# A lower bound for every wave function made of electron pairs in fixed orbitals: one N=N bond of diazirine

Diazirine (CH₂N₂, SMILES C1N=N1, with its heavy atoms numbered from the left). Bond lengths in Å: N2–N3 1.22. We keep 4 electrons in 4 localized RHF/cc-pVDZ orbitals, and freeze the other 18. Filled in the mean field: 1 = σ(N2–N3), 2 = π(N2–N3). Empty: 3 = π*(N2–N3), 4 = σ*(N2–N3).

H = Σ h_pq E_pq + ½ Σ (pq|rs) (E_pq E_rs − δ_qr E_ps), where E_pq = a†_p↑ a_q↑ + a†_p↓ a_q↓. It is defined by these rounded integrals, in millihartree, with h_pq = h_qp and (pq|rs) = (qp|rs) = (rs|pq). Any others are zero.
h11 = −3221, h22 = −2241, h33 = −1920, h44 = −1693
(11|11) = 885, (11|22) = 609, (11|33) = 599, (11|44) = 775, (22|22) = 540, (22|33) = 548, (22|44) = 581, (33|33) = 587, (33|44) = 603, (44|44) = 748
(12|12) = 67, (13|13) = 24, (14|14) = 181, (23|23) = 171, (24|24) = 31, (34|34) = 40
(12|34) = 46, (13|24) = 27, (14|23) = 135

Proved bounds are rounded outwards, the gaps between them come from the printed numbers, and a number after “at most” is rounded up. Means, estimates and other approximate numbers below are rounded one at a time, so a list of them can miss its exact total in the last digit, and one that shows as zero may just be small.

Let E be the lowest energy of 4 electrons among states in which each of these orbitals is either empty or doubly occupied (seniority zero). They include perfect pairing, the antisymmetrized geminal power and pair coupled cluster in these orbitals, so a lower bound on E limits the expectation value of H in any of those wave functions.

## Pairs as hard-core bosons

Let b_p = a_p↓ a_p↑ and N_p = b_p†b_p, which is 0 or 1. The b of different orbitals commute, and b_p b_p† = 1 − N_p. On these states
H = Σ_p (2 h_pp + (pp|pp)) N_p + Σ_{p<q} (4 (pp|qq) − 2 K_pq) N_p N_q + Σ_{p<q} K_pq (b_p†b_q + b_q†b_p),
with K_pq = (pq|pq). Count departures from the mean-field state Φ by x_i = 1 − N_i for its filled orbitals and x_a = N_a for its empty ones. Then the first two sums are
D = −7197 + 3255 x1 + 1640 x2 + 945 x3 + 2362 x4 + 2302 x1x2 − 2348 x1x3 − 2738 x1x4 − 1850 x2x3 − 2262 x2x4 + 2332 x3x4

## A trial state

Moving a pair from i to a raises D by some Δ. If that were the only excitation, it would have the amplitude −t, with t = K/(Δ/2 + √(Δ²/4 + K²)), and would lower the energy by K t. These are the main ones.

| i → a | K | Δ | t | K t |
| --- | --- | --- | --- | --- |
| 1 → 3 | 24 | 1852 | 0.013 | 0.3 |
| 1 → 4 | 181 | 2879 | 0.0626 | 11.3 |
| 2 → 3 | 171 | 735 | 0.221 | 37.8 |
| 2 → 4 | 31 | 1740 | 0.018 | 0.6 |

Tuning the amplitudes numerically for the lowest energy gives
ψ = exp(−0.06 b4†b1 − 0.22 b3†b2 − 0.01 b4†b2) Φ.
Summing exactly over its 5 configurations gives ⟨x⟩ ≈ (0.004, 0.046, 0.046, 0.004). D has the mean −7152.57 and the hops −93.75, both rounded up, so E ≤ −7246.3.

## A nearly linear bound on D

The squares will need a positive multiple of each x, so first get rid of most of D's products. They are large, but they are nearly those of the square of the total charge. With y_i = −x_i and y_a = x_a, the sum Σ y is zero, so we may subtract (Σ λ_p y_p)(Σ y). That takes λ_p + λ_q from the coefficient of each y_p y_q, and λ_p from that of x_p, as x² = x. If every y_p y_q had the same coefficient, taking each λ to be half of it would remove them all. In general we tune the λ numerically for the best final bound, together with the bounds on the products that remain. That tuning allows the square of any combination of the b, or of the b†, and not only the simpler squares in the next section. Tuning the λ, with general squares and nothing rounded, reaches a lower bound of about −7246.4 (computed, not proved). With
λ = (1394, 896, 954, 1366),
D = −7197 + 1861 x1 + 744 x2 − 9 x3 + 996 x4 + 12 x1x2 + 22 x1x4 + 12 x3x4
Keep each positive product k_ia x_i x_a whose filled and empty orbitals are joined by a hop, and drop the other positive products.
That leaves
D ≥ −7197 + 1861 x1 + 744 x2 − 9 x3 + 996 x4 + 22 x1x4

## Squares that vanish to first order

To first order in its amplitudes, a state like ψ is annihilated by B_i = b_i† + Σ_a t_ia b_a† and by B_a = b_a + Σ_i t_ia b_i. Subtract Σ z_p B_p†B_p from H. Subtract the square of b_i†b_a + t_ia too, with the weight k_ia, which uses up a kept product and costs k_ia t_ia². That removes the hop between i and a exactly if t_ia = K_ia/(z_i + z_a + k_ia). The squares of the B also contain z_p x_p + r_p (1 − x_p), where r_p = Σ_q z_q t_pq², which we round up, and the r are what lowers the bound. A hop c between two filled or two empty orbitals becomes a square when |c| (x_p + x_q) is added, so that is taken from the x too. The z should be as large as all this allows. Subtracting μ Σ y trades the filled orbitals' coefficients against the empty ones'. The numerically tuned value μ = −363 leaves room for
z = (1439, 338, 338, 1327)
B1 = b1† + (24/1777) b3† + (181/2788) b4†
B2 = b2† + (171/676) b3† + (31/1665) b4†
B3 = b3 + (24/1777) b1 + (171/676) b2
B4 = b4 + (181/2788) b1 + (31/1665) b2

The squares' cross terms also change the hops between two filled or two empty orbitals, to c = K_pq − Σ_s z_s t_ps t_qs. The table below adds up their unrounded sizes for each orbital, and rounds up. The c are about
64.2 for 1–2, 37.1 for 3–4

| orbital | coefficient of x, with μ | z | r | sizes of its leftover hops | what is left |
| --- | --- | --- | --- | --- | --- |
| 1 | 1498 | 1439 | 5.66 | 64.3 | 0.36 |
| 2 | 381 | 338 | 22.09 | 64.3 | 0.79 |
| 3 | 354 | 338 | 21.9 | 37.2 | 0.7 |
| 4 | 1359 | 1327 | 6.19 | 37.2 | 0.99 |

No leftover is negative. The terms k t² add up to at most 0.1. Hence E ≥ −7197 − 5.66 − 22.09 − 21.9 − 6.19 − 0.1 = −7252.94.

The lower bound is at most 6.7 below the upper bound. Evaluating each nonnegative part in ψ shows where that slack lies.

| part | slack |
| --- | --- |
| the squares for the filled orbitals | 0.7 |
| the squares for the empty orbitals | 0.5 |
| the squares for the leftover hops | 5.3 |
| the squares of the b_i†b_a + t | 0.0 |
| the products that were dropped or bounded | 0.0 |
| the leftover terms in x, and rounding | 0.1 |
| rounding of the total and of the rows above | 0.1 |

## Putting the other hops to work

A hop K between two filled or two empty orbitals was paid for by the plain square of b_p + b_q or its adjoint, which doesn't vanish on ψ. Use the square of B_p + B_q instead. It pays for part of the main hops as well, and should win back up to about K Σ_s (t_ps + t_qs)².

| hop | K | estimated gain |
| --- | --- | --- |
| 1–2 | 67 | 5.2 |
| 3–4 | 40 | 3.2 |

Do this for 1–2 and 3–4. So subtract Σ Z_pq B_p†B_q, where the matrix Z has z on its diagonal and these K off it, and is positive definite. The amplitudes must now solve Σ_j Z_ij t_ja + Σ_b t_ib Z_ba + k_ia t_ia = K_ia, and r_p = Σ t_pq Z_qs t_sp. With μ = −377, take
z = (1487, 384, 384, 1376)
B1 = b1† + 0.0035 b3† + 0.0625 b4†
B2 = b2† + 0.2218 b3† + 0.0102 b4†
B3 = b3 + 0.0035 b1 + 0.2218 b2
B4 = b4 + 0.0625 b1 + 0.0102 b2

The squares' cross terms also change the hops between two filled or two empty orbitals, to c = K_pq − Z_pq − Σ t_ps Z_su t_uq. The table below adds up their unrounded sizes for each orbital, and rounds up. The c are about
−1.7 for 1–2, −2.1 for 3–4

| orbital | coefficient of x, with μ | z | r | sizes of its leftover hops | what is left |
| --- | --- | --- | --- | --- | --- |
| 1 | 1484 | 1487 | 5.4 | 1.8 | 0.6 |
| 2 | 367 | 384 | 19.22 | 1.8 | 0.42 |
| 3 | 368 | 384 | 19.02 | 2.2 | 0.82 |
| 4 | 1373 | 1376 | 5.94 | 2.2 | 0.74 |

No leftover is negative. Rounding the amplitudes leaves hops between filled and empty orbitals whose sizes add up to at most 0.26. The terms k t² add up to at most 0.09. Hence E ≥ −7197 − 5.4 − 19.22 − 19.02 − 5.94 − 0.26 − 0.09 = −7246.93.

The lower bound is at most 0.7 below the upper bound. Evaluating each nonnegative part in ψ shows where that slack lies.

| part | slack |
| --- | --- |
| the squares for the filled orbitals | 0.0 |
| the squares for the empty orbitals | 0.0 |
| the squares for the leftover hops | 0.2 |
| the squares of the b_i†b_a + t | 0.0 |
| the products that were dropped or bounded | 0.0 |
| the leftover terms in x, and rounding | 0.4 |
| rounding of the total and of the rows above | 0.1 |

## Testing a natural-orbital functional

Piris's functional PNOF7 prescribes the means of x_p x_q and b_p†b_q directly, without a wave function. Pair the orbitals as 1–4 and 2–3, and let φ_p = √(⟨x_p⟩(1 − ⟨x_p⟩)). The two orbitals of a pair are excited together, with ⟨b_i†b_a⟩ = −φ_i. Orbitals of different pairs are excited independently, and yet have ⟨b_p†b_q⟩ = −φ_p φ_q. With ⟨x⟩ = 0.006 and 0.052 for the pairs, which is near its minimum, and 0 for any other orbital, its energy is about −7250.9. That is below the bound, so no paired state has these means, and some part of the proof must be negative for them.

| part | value for PNOF7 |
| --- | --- |
| the squares for the filled orbitals | −2.9 |
| the squares for the empty orbitals | −1.9 |
| the squares for the leftover hops | 0.4 |
| the squares of the b_i†b_a + t | 0.0 |
| the products that were dropped or bounded | 0.0 |
| the leftover terms in x, and rounding | 0.4 |

## Is the true ground state paired?

Now allow any state, and let E′ be the lowest energy of all. Diagonalizing numerically gives E′ ≈ −7264.47. That is below the lower bound on E, which suggests that the answer is no, but isn't a proof.

H is small enough to diagonalize numerically, so we use the ground state and its energy to choose a short trial state, allowing up to six configurations and 20 determinants in all. For an upper bound, mix these configurations, where |2200⟩ means a†_1↑ a†_1↓ a†_2↑ a†_2↓ acting on the vacuum, and so on:
φ1 = |2200⟩
φ2 = |2020⟩
φ3 = |↑↑↓↓⟩ − 2|↑↓↑↓⟩ + |↑↓↓↑⟩ + |↓↑↑↓⟩ − 2|↓↑↓↑⟩ + |↓↓↑↑⟩
φ4 = |0202⟩
The determinant |2200⟩ has the energy −2·3221 − 2·2241 + 885 + 540 + 4·609 − 2·67 = −7197. By the Slater–Condon rules, the lower triangle of ⟨φi|H + 7197|φj⟩ is
φ1: 0
φ2: 171, 735
φ3: 810, 534, 24138
φ4: 181, 0, 534, 2879
Take ψ′ = 50 φ1 − 10 φ2 − φ3 − 3 φ4. Then ⟨ψ′|H + 7197|ψ′⟩ = −168867 and ⟨ψ′|ψ′⟩ = 2621, so E′ ≤ −7197 − 168867/2621 ≤ −7261.4.

That is below the bound on E, so every paired wave function in these orbitals misses the true energy by at least 14.4.

## Result

So, rounding outwards, −7247.0 ≤ E ≤ −7246.3 is proved for this Hamiltonian. The window is 0.7 millihartree wide, against the 49.3 by which the upper bound lies below the mean-field determinant. Diagonalizing in floating point gives E ≈ −7246.4, which isn't part of the proof.

# The same method for one N=N bond of diazirine with its N2–N3 bond stretched to 1.60 Å

Diazirine (CH₂N₂, SMILES C1N=N1, with its heavy atoms numbered from the left), with its N2–N3 bond stretched from 1.22 to 1.60 Å. We keep 4 electrons in 4 localized RHF/cc-pVDZ orbitals, and freeze the other 18. Filled in the mean field: 1 = σ(N2–N3), 2 = π(N2–N3). Empty: 3 = π*(N2–N3), 4 = σ*(N2–N3).

H = Σ h_pq E_pq + ½ Σ (pq|rs) (E_pq E_rs − δ_qr E_ps), where E_pq = a†_p↑ a_q↑ + a†_p↓ a_q↓. It is defined by these rounded integrals, in millihartree, with h_pq = h_qp and (pq|rs) = (qp|rs) = (rs|pq). Any others are zero.
h11 = −2365, h22 = −1848, h33 = −1755, h44 = −1722
(11|11) = 648, (11|22) = 495, (11|33) = 510, (11|44) = 616, (22|22) = 468, (22|33) = 492, (22|44) = 495, (33|33) = 538, (33|44) = 533, (44|44) = 634
(12|12) = 35, (13|13) = 17, (14|14) = 189, (23|23) = 185, (24|24) = 22, (34|34) = 28
(12|34) = 28, (13|24) = 19, (14|23) = 151

Let E be the lowest energy of 4 electrons among states in which each of these orbitals is either empty or doubly occupied (seniority zero).

## Pairs as hard-core bosons

On these states
H = Σ_p (2 h_pp + (pp|pp)) N_p + Σ_{p<q} (4 (pp|qq) − 2 K_pq) N_p N_q + Σ_{p<q} K_pq (b_p†b_q + b_q†b_p),
with K_pq = (pq|pq). Count departures from the mean-field state Φ by x_i = 1 − N_i for its filled orbitals and x_a = N_a for its empty ones. Then the first two sums are
D = −5400 + 2172 x1 + 1318 x2 + 632 x3 + 1212 x4 + 1910 x1x2 − 2006 x1x3 − 2086 x1x4 − 1598 x2x3 − 1936 x2x4 + 2076 x3x4

## A trial state

| i → a | K | Δ | t | K t |
| --- | --- | --- | --- | --- |
| 1 → 3 | 17 | 798 | 0.021 | 0.4 |
| 1 → 4 | 189 | 1298 | 0.143 | 27.0 |
| 2 → 3 | 185 | 352 | 0.4289 | 79.3 |
| 2 → 4 | 22 | 594 | 0.037 | 0.8 |

Tuning the amplitudes numerically for the lowest energy gives
ψ = exp(−0.14 b4†b1 − 0.43 b3†b2 − 0.01 b4†b2) Φ.
Summing exactly over its 5 configurations gives ⟨x⟩ ≈ (0.019, 0.156, 0.156, 0.019). D has the mean −5319.94 and the hops −186.26, both rounded up, so E ≤ −5506.2.

## A nearly linear bound on D

With y_i = −x_i and y_a = x_a, the sum Σ y is zero, so we may subtract (Σ λ_p y_p)(Σ y). Tuning the λ, with general squares and nothing rounded, reaches a lower bound of about −5506.5 (computed, not proved). With
λ = (1148, 740, 858, 1196),
D = −5400 + 1024 x1 + 578 x2 − 226 x3 + 16 x4 + 22 x1x2 + 258 x1x4 + 22 x3x4
Keep each positive product k_ia x_i x_a whose filled and empty orbitals are joined by a hop, and drop the other positive products.
That leaves
D ≥ −5400 + 1024 x1 + 578 x2 − 226 x3 + 16 x4 + 258 x1x4

## Squares that vanish to first order

Subtract Σ z_p B_p†B_p from H. Subtract the square of b_i†b_a + t_ia too, with the weight k_ia, which uses up a kept product and costs k_ia t_ia². That removes the hop between i and a exactly if t_ia = K_ia/(z_i + z_a + k_ia). The numerically tuned value μ = −398 leaves room for
z = (604, 193, 193, 404)
B1 = b1† + (17/797) b3† + (189/1266) b4†
B2 = b2† + (185/386) b3† + (22/597) b4†
B3 = b3 + (17/797) b1 + (185/386) b2
B4 = b4 + (189/1266) b1 + (22/597) b2

The squares' cross terms also change the hops between two filled or two empty orbitals, to c = K_pq − Σ_s z_s t_ps t_qs. The table below adds up their unrounded sizes for each orbital, and rounds up. The c are about
30.8 for 1–2, 22.7 for 3–4

| orbital | coefficient of x, with μ | z | r | sizes of its leftover hops | what is left |
| --- | --- | --- | --- | --- | --- |
| 1 | 626 | 604 | 9.1 | 30.9 | 0.2 |
| 2 | 180 | 193 | 44.89 | 30.9 | 0.99 |
| 3 | 172 | 193 | 44.61 | 22.7 | 0.91 |
| 4 | 414 | 404 | 13.73 | 22.7 | 1.03 |

No leftover is negative. The terms k t² add up to at most 5.76. Hence E ≥ −5400 − 9.1 − 44.89 − 44.61 − 13.73 − 5.76 = −5518.09.

The lower bound is at most 11.9 below the upper bound.

| part | slack |
| --- | --- |
| the squares for the filled orbitals | 0.9 |
| the squares for the empty orbitals | 0.8 |
| the squares for the leftover hops | 9.6 |
| the squares of the b_i†b_a + t | 0.1 |
| the products that were dropped or bounded | 0.1 |
| the leftover terms in x, and rounding | 0.4 |

## Putting the other hops to work

A hop K between two filled or two empty orbitals was paid for by the plain square of b_p + b_q or its adjoint, which doesn't vanish on ψ. Use the square of B_p + B_q instead.

| hop | K | estimated gain |
| --- | --- | --- |
| 1–2 | 35 | 10.0 |
| 3–4 | 28 | 8.3 |

Do this for 1–2 and 3–4. So subtract Σ Z_pq B_p†B_q, where the matrix Z has z on its diagonal and these K off it, and is positive definite. The amplitudes must now solve Σ_j Z_ij t_ja + Σ_b t_ib Z_ba + k_ia t_ia = K_ia, and r_p = Σ t_pq Z_qs t_sp. With μ = −402, take
z = (628, 213, 213, 428)
B1 = b1† − 0.0026 b3† + 0.1437 b4†
B2 = b2† + 0.434 b3† + 0.0075 b4†
B3 = b3 − 0.0026 b1 + 0.434 b2
B4 = b4 + 0.1437 b1 + 0.0075 b2

The squares' cross terms also change the hops between two filled or two empty orbitals, to c = K_pq − Z_pq − Σ t_ps Z_su t_uq. The table below adds up their unrounded sizes for each orbital, and rounds up. The c are about
−2.0 for 1–2, −2.6 for 3–4

| orbital | coefficient of x, with μ | z | r | sizes of its leftover hops | what is left |
| --- | --- | --- | --- | --- | --- |
| 1 | 622 | 628 | 8.82 | 2 | 0.82 |
| 2 | 176 | 213 | 40.33 | 2 | 1.33 |
| 3 | 176 | 213 | 40.05 | 2.7 | 0.35 |
| 4 | 418 | 428 | 13.06 | 2.7 | 0.36 |

No leftover is negative. Rounding the amplitudes leaves hops between filled and empty orbitals whose sizes add up to at most 0.06. The terms k t² add up to at most 5.33. Hence E ≥ −5400 − 8.82 − 40.33 − 40.05 − 13.06 − 0.06 − 5.33 = −5507.65.

The lower bound is at most 1.5 below the upper bound.

| part | slack |
| --- | --- |
| the squares for the filled orbitals | 0.0 |
| the squares for the empty orbitals | 0.0 |
| the squares for the leftover hops | 0.8 |
| the squares of the b_i†b_a + t | 0.1 |
| the products that were dropped or bounded | 0.1 |
| the leftover terms in x, and rounding | 0.4 |
| rounding of the total and of the rows above | 0.1 |

## Testing a natural-orbital functional

Piris's functional PNOF7 prescribes the means of x_p x_q and b_p†b_q directly, without a wave function. Pair the orbitals as 1–4 and 2–3, and let φ_p = √(⟨x_p⟩(1 − ⟨x_p⟩)). With ⟨x⟩ = 0.028 and 0.171 for the pairs, which is near its minimum, and 0 for any other orbital, its energy is about −5517.6. That is below the bound, so no paired state has these means, and some part of the proof must be negative for them.

| part | value for PNOF7 |
| --- | --- |
| the squares for the filled orbitals | −6.7 |
| the squares for the empty orbitals | −5.7 |
| the squares for the leftover hops | 1.5 |
| the squares of the b_i†b_a + t | 0.3 |
| the products that were dropped or bounded | 0.2 |
| the leftover terms in x, and rounding | 0.4 |

## Is the true ground state paired?

Now allow any state, and let E′ be the lowest energy of all. Diagonalizing numerically gives E′ ≈ −5527.50. That is below the lower bound on E, which suggests that the answer is no, but isn't a proof.

H is small enough to diagonalize numerically, so we use the ground state and its energy to choose a short trial state, allowing up to six configurations and 20 determinants in all. For an upper bound, mix these configurations, where |2200⟩ means a†_1↑ a†_1↓ a†_2↑ a†_2↓ acting on the vacuum, and so on:
φ1 = |2200⟩
φ2 = |2020⟩
φ3 = |↑↑↓↓⟩ − 2|↑↓↑↓⟩ + |↑↓↓↑⟩ + |↓↑↑↓⟩ − 2|↓↑↓↑⟩ + |↓↓↑↑⟩
φ4 = |0202⟩
The determinant |2200⟩ has the energy −2·2365 − 2·1848 + 648 + 468 + 4·495 − 2·35 = −5400. By the Slater–Condon rules, the lower triangle of ⟨φi|H + 5400|φj⟩ is
φ1: 0
φ2: 185, 352
φ3: 906, 738, 12366
φ4: 189, 0, 738, 1298
Take ψ′ = 20 φ1 − 7 φ2 − φ3 − 2 φ4. Then ⟨ψ′|H + 5400|ψ′⟩ = −55070 and ⟨ψ′|ψ′⟩ = 465, so E′ ≤ −5400 − 55070/465 ≤ −5518.4.

That is below the bound on E, so every paired wave function in these orbitals misses the true energy by at least 10.7.

## Result

So, rounding outwards, −5507.7 ≤ E ≤ −5506.2 is proved for this Hamiltonian. The window is 1.5 millihartree wide, against the 106.2 by which the upper bound lies below the mean-field determinant. Diagonalizing in floating point gives E ≈ −5506.2, which isn't part of the proof.

# The same method for 4 electrons in 4 orbitals of diazirine with its N2–N3 bond stretched to 2.00 Å

Diazirine (CH₂N₂, SMILES C1N=N1, with its heavy atoms numbered from the left), with its N2–N3 bond stretched from 1.22 to 2.00 Å. Bond lengths in Å: C–N2, C–N3 1.35. We keep 4 electrons in 4 localized RHF/cc-pVDZ orbitals, and freeze the other 18. Filled in the mean field: 1 = σ(C–N2–N3), 2 = π(N2–N3). Empty: 3 = π*(N2–N3), 4 = σ*(N2–N3).

H = Σ h_pq E_pq + ½ Σ (pq|rs) (E_pq E_rs − δ_qr E_ps), where E_pq = a†_p↑ a_q↑ + a†_p↓ a_q↓. It is defined by these rounded integrals, in millihartree, with h_pq = h_qp and (pq|rs) = (qp|rs) = (rs|pq). Any others are zero.
h11 = −2135, h22 = −1656, h33 = −1655, h44 = −1669
(11|11) = 552, (11|22) = 438, (11|33) = 453, (11|44) = 509, (22|22) = 430, (22|33) = 458, (22|44) = 441, (33|33) = 502, (33|44) = 479, (44|44) = 542
(12|12) = 25, (13|13) = 15, (14|14) = 172, (23|23) = 202, (24|24) = 17, (34|34) = 22
(12|34) = 19, (13|24) = 16, (14|23) = 156

Let E be the lowest energy of 4 electrons among states in which each of these orbitals is either empty or doubly occupied (seniority zero).

## Pairs as hard-core bosons

On these states
H = Σ_p (2 h_pp + (pp|pp)) N_p + Σ_{p<q} (4 (pp|qq) − 2 K_pq) N_p N_q + Σ_{p<q} K_pq (b_p†b_q + b_q†b_p),
with K_pq = (pq|pq). Count departures from the mean-field state Φ by x_i = 1 − N_i for its filled orbitals and x_a = N_a for its empty ones. Then the first two sums are
D = −4898 + 2016 x1 + 1180 x2 + 402 x3 + 626 x4 + 1702 x1x2 − 1782 x1x3 − 1692 x1x4 − 1428 x2x3 − 1730 x2x4 + 1872 x3x4

## A trial state

| i → a | K | Δ | t | K t |
| --- | --- | --- | --- | --- |
| 1 → 3 | 15 | 636 | 0.024 | 0.4 |
| 1 → 4 | 172 | 950 | 0.1755 | 30.2 |
| 2 → 3 | 202 | 154 | 0.689 | 139.2 |
| 2 → 4 | 17 | 76 | 0.213 | 3.6 |

Tuning the amplitudes numerically for the lowest energy gives
ψ = exp(−0.17 b4†b1 − 0.69 b3†b2) Φ.
Summing exactly over its 4 configurations gives ⟨x⟩ ≈ (0.028, 0.323, 0.323, 0.028). D has the mean −4821.08 and the hops −245.68, both rounded up, so E ≤ −5066.7.

## A nearly linear bound on D

With y_i = −x_i and y_a = x_a, the sum Σ y is zero, so we may subtract (Σ λ_p y_p)(Σ y). Tuning the λ, with general squares and nothing rounded, reaches a lower bound of about −5067.8 (computed, not proved). With
λ = (1013, 659, 769, 1071),
D = −4898 + 1003 x1 + 521 x2 − 367 x3 − 445 x4 + 30 x1x2 + 392 x1x4 + 32 x3x4
Keep each positive product k_ia x_i x_a whose filled and empty orbitals are joined by a hop, and drop the other positive products.
That leaves
D ≥ −4898 + 1003 x1 + 521 x2 − 367 x3 − 445 x4 + 392 x1x4

## Squares that vanish to first order

Subtract Σ z_p B_p†B_p from H. Subtract the square of b_i†b_a + t_ia too, with the weight k_ia, which uses up a kept product and costs k_ia t_ia². That removes the hop between i and a exactly if t_ia = K_ia/(z_i + z_a + k_ia). The numerically tuned value μ = −434 leaves room for
z = (546, 137, 135, 1)
B1 = b1† + (15/681) b3† + (172/939) b4†
B2 = b2† + (202/272) b3† + (17/138) b4†
B3 = b3 + (15/681) b1 + (202/272) b2
B4 = b4 + (172/939) b1 + (17/138) b2

The squares' cross terms also change the hops between two filled or two empty orbitals, to c = K_pq − Σ_s z_s t_ps t_qs. The table below adds up their unrounded sizes for each orbital, and rounds up. The c are about
22.8 for 1–2, 7.3 for 3–4

| orbital | coefficient of x, with μ | z | r | sizes of its leftover hops | what is left |
| --- | --- | --- | --- | --- | --- |
| 1 | 569 | 546 | 0.1 | 22.8 | 0.3 |
| 2 | 87 | 137 | 74.48 | 22.8 | 1.68 |
| 3 | 67 | 135 | 75.83 | 7.3 | 0.53 |
| 4 | −11 | 1 | 20.4 | 7.3 | 1.1 |

No leftover is negative. The terms k t² add up to at most 13.16. Hence E ≥ −4898 − 0.1 − 74.48 − 75.83 − 20.4 − 13.16 = −5081.97.

The lower bound is at most 15.3 below the upper bound.

| part | slack |
| --- | --- |
| the squares for the filled orbitals | 2.5 |
| the squares for the empty orbitals | 0.3 |
| the squares for the leftover hops | 10.5 |
| the squares of the b_i†b_a + t | 0.4 |
| the products that were dropped or bounded | 0.6 |
| the leftover terms in x, and rounding | 0.8 |
| rounding of the total and of the rows above | 0.2 |

## Putting the other hops to work

A hop K between two filled or two empty orbitals was paid for by the plain square of b_p + b_q or its adjoint, which doesn't vanish on ψ. Use the square of B_p + B_q instead.

| hop | K | estimated gain |
| --- | --- | --- |
| 1–2 | 25 | 17.0 |
| 3–4 | 22 | 17.4 |

Do this for 1–2 and 3–4. So subtract Σ Z_pq B_p†B_q, where the matrix Z has z on its diagonal and these K off it, and is positive definite. The amplitudes must now solve Σ_j Z_ij t_ja + Σ_b t_ib Z_ba + k_ia t_ia = K_ia, and r_p = Σ t_pq Z_qs t_sp. With μ = −523, take
z = (481, 92, 198, 91)
B1 = b1† − 0.0094 b3† + 0.179 b4†
B2 = b2† + 0.6985 b3† − 0.0155 b4†
B3 = b3 − 0.0094 b1 + 0.6985 b2
B4 = b4 + 0.179 b1 − 0.0155 b2

The squares' cross terms also change the hops between two filled or two empty orbitals, to c = K_pq − Z_pq − Σ t_ps Z_su t_uq. The table below adds up their unrounded sizes for each orbital, and rounds up. The c are about
−1.2 for 1–2, −1.3 for 3–4

| orbital | coefficient of x, with μ | z | r | sizes of its leftover hops | what is left |
| --- | --- | --- | --- | --- | --- |
| 1 | 480 | 481 | 2.86 | 1.3 | 0.56 |
| 2 | −2 | 92 | 96.16 | 1.3 | 0.86 |
| 3 | 156 | 198 | 44.61 | 1.4 | 1.21 |
| 4 | 78 | 91 | 15.3 | 1.4 | 0.9 |

No leftover is negative. Rounding the amplitudes leaves hops between filled and empty orbitals whose sizes add up to at most 0.08. The terms k t² add up to at most 12.57. Hence E ≥ −4898 − 2.86 − 96.16 − 44.61 − 15.3 − 0.08 − 12.57 = −5069.58.

The lower bound is at most 2.9 below the upper bound.

| part | slack |
| --- | --- |
| the squares for the filled orbitals | 0.1 |
| the squares for the empty orbitals | 0.0 |
| the squares for the leftover hops | 0.9 |
| the squares of the b_i†b_a + t | 0.4 |
| the products that were dropped or bounded | 0.6 |
| the leftover terms in x, and rounding | 0.9 |

## Testing a natural-orbital functional

Piris's functional PNOF7 prescribes the means of x_p x_q and b_p†b_q directly, without a wave function. Pair the orbitals as 1–4 and 2–3, and let φ_p = √(⟨x_p⟩(1 − ⟨x_p⟩)). With ⟨x⟩ = 0.041 and 0.331 for the pairs, which is near its minimum, and 0 for any other orbital, its energy is about −5080.3. That is below the bound, so no paired state has these means, and some part of the proof must be negative for them.

| part | value for PNOF7 |
| --- | --- |
| the squares for the filled orbitals | −7.5 |
| the squares for the empty orbitals | −7.2 |
| the squares for the leftover hops | 1.4 |
| the squares of the b_i†b_a + t | 0.8 |
| the products that were dropped or bounded | 0.8 |
| the leftover terms in x, and rounding | 0.9 |
| rounding of the total and of the rows above | 0.1 |

## Is the true ground state paired?

Now allow any state, and let E′ be the lowest energy of all. Diagonalizing numerically gives E′ ≈ −5078.10. That is below the lower bound on E, which suggests that the answer is no, but isn't a proof.

H is small enough to diagonalize numerically, so we use the ground state and its energy to choose a short trial state, allowing up to six configurations and 20 determinants in all. For an upper bound, mix these configurations, where |2200⟩ means a†_1↑ a†_1↓ a†_2↑ a†_2↓ acting on the vacuum, and so on:
φ1 = |2200⟩
φ2 = |2020⟩
φ3 = |0202⟩
φ4 = |0022⟩
φ5 = |↑↓↑↓⟩ − |↑↓↓↑⟩ − |↓↑↑↓⟩ + |↓↑↓↑⟩
The determinant |2200⟩ has the energy −2·2135 − 2·1656 + 552 + 430 + 4·438 − 2·25 = −4898. By the Slater–Condon rules, the lower triangle of ⟨φi|H + 4898|φj⟩ is
φ1: 0
φ2: 202, 154
φ3: 172, 0, 950
φ4: 0, 172, 202, 1166
φ5: −344, −236, −236, −344, 1620
Take ψ′ = 20 φ1 − 12 φ2 − 3 φ3 + 2 φ4 + 2 φ5. Then ⟨ψ′|H + 4898|ψ′⟩ = −102522 and ⟨ψ′|ψ′⟩ = 573, so E′ ≤ −4898 − 102522/573 ≤ −5076.9.

That is below the bound on E, so every paired wave function in these orbitals misses the true energy by at least 7.3.

## Result

So, rounding outwards, −5069.6 ≤ E ≤ −5066.7 is proved for this Hamiltonian. The window is 2.9 millihartree wide, against the 168.7 by which the upper bound lies below the mean-field determinant. Diagonalizing in floating point gives E ≈ −5066.8, which isn't part of the proof.